Consistent marginals for the spin-1 XX chain with single-ion anisotropy and a field along x

Each site n ∈ ℤ has a spin Sₙ of length 1 (ħ = 1), and

H = Σₙ [SˣₙSˣₙ₊₁ + SʸₙSʸₙ₊₁ + 0.25 (Sᶻₙ)² − 1.5 Sˣₙ].

Bound the ground-state energy per site, e, by requiring a cluster's density matrix to look translation invariant.

Gaps and percentages come from the printed, rounded numbers, unless stated otherwise.

On S₁S₂S₃, sharing each term equally among its copies gives

K = (1/2) (Sˣ₁Sˣ₂ + Sʸ₁Sʸ₂ + Sˣ₂Sˣ₃ + Sʸ₂Sʸ₃) + (1/12) [(Sᶻ₁)² + (Sᶻ₂)² + (Sᶻ₃)²] − (1/2) (Sˣ₁ + Sˣ₂ + Sˣ₃),

whose translates add up to H. The lowest of the 27 levels of K is −1.5441. So e ≥ −1.545 (bounds are verified and rounded outwards). Averaged over translations, the true state has the same reduced density matrix (marginal) on S₁S₂ and S₂S₃, and minimizing ⟨K⟩ under that condition raises the bound to −1.227. To see what matters, each row below requires one more operator to have the same mean on all its copies in the cluster. Each was picked for its gain and simplicity, from up to 13 tried at that step. Any last rows that gained almost nothing are left out.

operator | copies' means in the previous optimal density matrix | e ≥ | part of the full gain so far | lost if only this row is dropped (from unrounded values)
Sˣₙ | 0.88, −0.74, 0.88 | −1.260 | 90% | 85%
(Sᶻₙ)² | 0.413, 0.450, 0.413 | −1.258 | 90% | 4%
(Sˣₙ)² | 0.647, 0.694, 0.647 | −1.247 | 94% | 3%

The multipliers of these conditions add terms that cancel between translates. Rounded, they give the certificate

K′ = 0.5 (Sˣ₁Sˣ₂ + Sʸ₁Sʸ₂) + 0.5 (Sˣ₂Sˣ₃ + Sʸ₂Sʸ₃) − 0.12 (Sᶻ₁)² + 0.49 (Sᶻ₂)² − 0.12 (Sᶻ₃)² − 0.32 Sˣ₁ − 0.86 Sˣ₂ − 0.32 Sˣ₃ − 0.2 (Sˣ₁)² + 0.4 (Sˣ₂)² − 0.2 (Sˣ₃)².

The lowest of the 27 levels of K′ is −1.2505. So e ≥ −1.251. The last row's −1.247 uses the multipliers before rounding, and the full −1.227 uses all the conditions, in separate certificates.

On S₁…S₄, equal shares give −1.3175, and equal marginals on S₁S₂S₃ and S₂S₃S₄ give −1.2172.

operator | copies' means in the previous optimal density matrix | e ≥ | part of the full gain so far | lost if only this row is dropped (from unrounded values)
Sˣₙ | 0.69, 0.09, 0.09, 0.69 | −1.2349 | 82% | 44%
(Sᶻₙ)² | 0.402, 0.461, 0.461, 0.402 | −1.2311 | 86% | 11%
SʸₙSʸₙ₊₁ | −0.799, −0.766, −0.799 | −1.2228 | 94% | 8%
SˣₙSˣₙ₊₁ + SʸₙSʸₙ₊₁ | −0.892, −0.835, −0.892 | −1.2198 | 97% | 3%
(Sˣₙ)²(Sˣₙ₊₁)² | 0.423, 0.457, 0.423 | −1.2185 | 99% | 1%

Rounded, the multipliers of these conditions give

K″ = 0.28 (Sˣ₁Sˣ₂ + Sʸ₁Sʸ₂) + 0.44 (Sˣ₂Sˣ₃ + Sʸ₂Sʸ₃) + 0.28 (Sˣ₃Sˣ₄ + Sʸ₃Sʸ₄) − 0.06 (Sᶻ₁)² + 0.18 (Sᶻ₂)² + 0.19 (Sᶻ₃)² − 0.06 (Sᶻ₄)² − 0.14 Sˣ₁ − 0.6 Sˣ₂ − 0.62 Sˣ₃ − 0.14 Sˣ₄ − 0.18 Sʸ₁Sʸ₂ + 0.36 Sʸ₂Sʸ₃ − 0.18 Sʸ₃Sʸ₄ − 0.04 (Sˣ₁)²(Sˣ₂)² + 0.08 (Sˣ₂)²(Sˣ₃)² − 0.04 (Sˣ₃)²(Sˣ₄)².

The lowest of the 81 levels of K″ is −1.22183. So e ≥ −1.2219. The last row's −1.2185 uses the multipliers before rounding, and the full −1.2172 uses all the conditions, in separate certificates.

Matrix-product states of bond dimension χ give e ≤ −1.160 (χ = 2), −1.2102 (χ = 4) and −1.2116 (χ = 8 to 32). The best product state found has −1.1602, so the correlation energy is about 0.0514. The table's three lower bounds impose no condition, equal means for the terms of H, and equal marginals. The gap from the third to −1.2116 is given relative to the correlation energy.

cluster | states | no condition | terms of H | marginals | gap | time
S₁S₂ | 9 | −1.344 | −1.344 | −1.344 | 258% | 0.3 s
S₁S₂S₃ | 27 | −1.545 | −1.258 | −1.227 | 30% | 0.03 s
S₁…S₄ | 81 | −1.3175 | −1.228 | −1.2172 | 11% | 0.1 s

Hence −1.2172 ≤ e ≤ −1.2116. The lower bound comes from the marginals on S₁…S₄, by a separate certificate that is not printed. On S₁…S₄, operators outside H close 66% of the gap left at −1.228.

uncertified mean | optimum on 3 spins | on 4 | trial state
SˣₙSˣₙ₊₁ + SʸₙSʸₙ₊₁ | −0.927 | −0.881 | −0.853
(Sᶻₙ)² | 0.442 | 0.444 | 0.459
Sˣₙ | 0.273 | 0.298 | 0.316
(Sˣₙ)² | 0.651 | 0.643 | 0.623

The optimum has entropy 0.94 bits on S₁S₂S₃ but 1.33 on S₁S₂, a drop that no translation-invariant state can have. On S₁…S₄ the drop is 1.2 bits.

With coefficient g on O = Sˣₙ, equal marginals within S₁…S₄ and freshly optimized trial states with χ ≤ 16 give:

g | e ≥ | e ≤ | product state | gap | ⟨O⟩ at the optimum | in the trial state
−0.375 | −1.064 | −1.008 | −0.896 | 50% | 0.031 | 0.058
−0.75 | −1.084 | −1.044 | −0.949 | 42% | 0.081 | 0.135
−1.5 | −1.2172 | −1.2116 | −1.1602 | 11% | 0.298 | 0.316
−2.25 | −1.52531 | −1.52468 | −1.51172 | 4.9% | 0.530 | 0.523
−3 | −2.0241 | −2.0105 | −2.0039 | 206% | 0.823 | 0.814